Frustrating spins 1/2 on a 10-site fragment of the triangular lattice

All 10 sites have spin s = 1/2. H = Σ J Sᵢ·Sⱼ over 18 bonds:
J = 1 on 1–2, 1–5, 2–6, 3–4, 3–6, 4–7, 5–6, 6–7, 6–8, 6–9, 8–10, 9–10
J = x on 2–3, 2–5, 3–7, 5–8, 7–9, 8–9
As x rises from 0, bound the first point x* at which the ground state's total spin changes.

Bounds are rounded outwards (lower ones down, upper ones up), and the intercepts and slopes of the states' lines are rounded up. Percentages come from the printed bounds.

Write H = A + xB. For x ≤ 0, Lieb–Mattis applies to the sublattices {1,4,6,10} and {2,3,5,7,8,9}, of spins 4×1/2 = 2 and 6×1/2 = 3, so S = 1. Let E be the lowest energy with S = 1, and F that of the other 5 sectors. Certified diagonalization (<0.1 s) gives, at x = 0:
S | multiplets | energy ≥ | slope ⟨B⟩ ≤
0 | 42 | −4.142 | 0.520
1 | 90 | −4.758 | 1.244
2 | 75 | −3.579 | 1.393
3 | 35 | −2.165 | 1.494
4 | 9 | −0.619 | 1.501
The one sector left out has energy ≥ 2.999.

Split B into solvable pieces, with S(…) summing spins:
  0.5 S₂·S(3,5) ≥ −0.5×(1/2)×(1 + 1) = −0.5; likewise S₃·S(2,7), S₅·S(2,8), S₇·S(3,9), S₈·S(5,9) and S₉·S(7,8)
Pairs in several pieces get their full J: 2×0.5 = 1 on 2–3, 2–5 (and pairs equivalent by symmetry). So B ≥ −6×0.5 = −3. By Weyl, F ≥ −4.142 − 3x while E's state at x = 0 gives E ≤ −4.757 + 1.244x, so x* ≥ 0.615/4.244 ≥ 0.144.

E and F are concave, so they lie above their chords and below their states' lines ⟨A⟩ + x⟨B⟩. The spin holds while one of E's lines is under F's chords, and has changed once one of F's lines is under E's chords. A coarse scan first finds the spin changed at x = 1, so start there.
x = 1: E ≥ −3.969 with line −2.186 − 1.781x, and F ≥ −4.182 (S = 0) with line −3.364 − 0.816x.
  −4.757 + 1.244x minus F's chord is −0.615 at 0 and 0.669 at 1, so x* ≥ 1×0.615/1.284 ≥ 0.47.
  −3.364 − 0.816x minus E's chord is 1.394 at 0 and −0.211 at 1, so x* ≤ 1×1.394/1.605 ≤ 0.87.
x = 0.7: E ≥ −3.962 with line −4.63 + 0.956x, and F ≥ −4.024 (S = 0) with line −3.83 − 0.274x.
  −4.63 + 0.956x minus F's chord is −0.488 at 0 and 0.0632 at 0.7, so x* ≥ 0.7×0.488/0.5512 ≥ 0.619.
  −3.83 − 0.274x minus E's chord is 0.928 at 0 and −0.0598 at 0.7, so x* ≤ 0.7×0.928/0.9878 ≤ 0.658.
x = 0.65: E ≥ −4.011 with line −4.661 + 1.003x, and F ≥ −4.012 (S = 0) with line −3.88 − 0.2x.
  −4.661 + 1.003x minus F's chord is −0.519 at 0 and 0.00295 at 0.65, so x* ≥ 0.65×0.519/0.52195 ≥ 0.6463.
  −3.88 − 0.2x minus E's chord is 0.001 at 0.65 and −0.058 at 0.7, so x* ≤ 0.65 + 0.05×0.001/0.059 ≤ 0.6509.
x = 0.648: E ≥ −4.0122 with line −4.6625 + 1.0038x, and F ≥ −4.011 (S = 0) with line −3.8827 − 0.1976x.
  [0, 0.648] is safe: at worst, at 0.648, −4.012 < −4.011.
  −4.6625 + 1.0038x minus F's chord is −0.0010376 at 0.648 and 0.00197 at 0.65, so x* ≥ 0.648 + 0.002×0.0010376/0.0030076 ≥ 0.6486.
  −3.8827 − 0.1976x minus E's chord is 0.0014552 at 0.648 and −0.00014 at 0.65, so x* ≤ 0.648 + 0.002×0.0014552/0.0015952 ≤ 0.6499.

So 0.6486 ≤ x* ≤ 0.6499. The width is 0.20% of the lower end, and Weyl's bound reached 22% of that end. To first order in x, S = 0 would cross at (−4.142 + 4.758)/(1.244 − 0.52) ≈ 0.851. Classical spins start to cant near 0.500. Further diagonalization finds a ground state with S = 0 at x = 0.652 and 1; S = 1 at x = 1.5 and 2; S = 0 at x = 3, 5 and 10.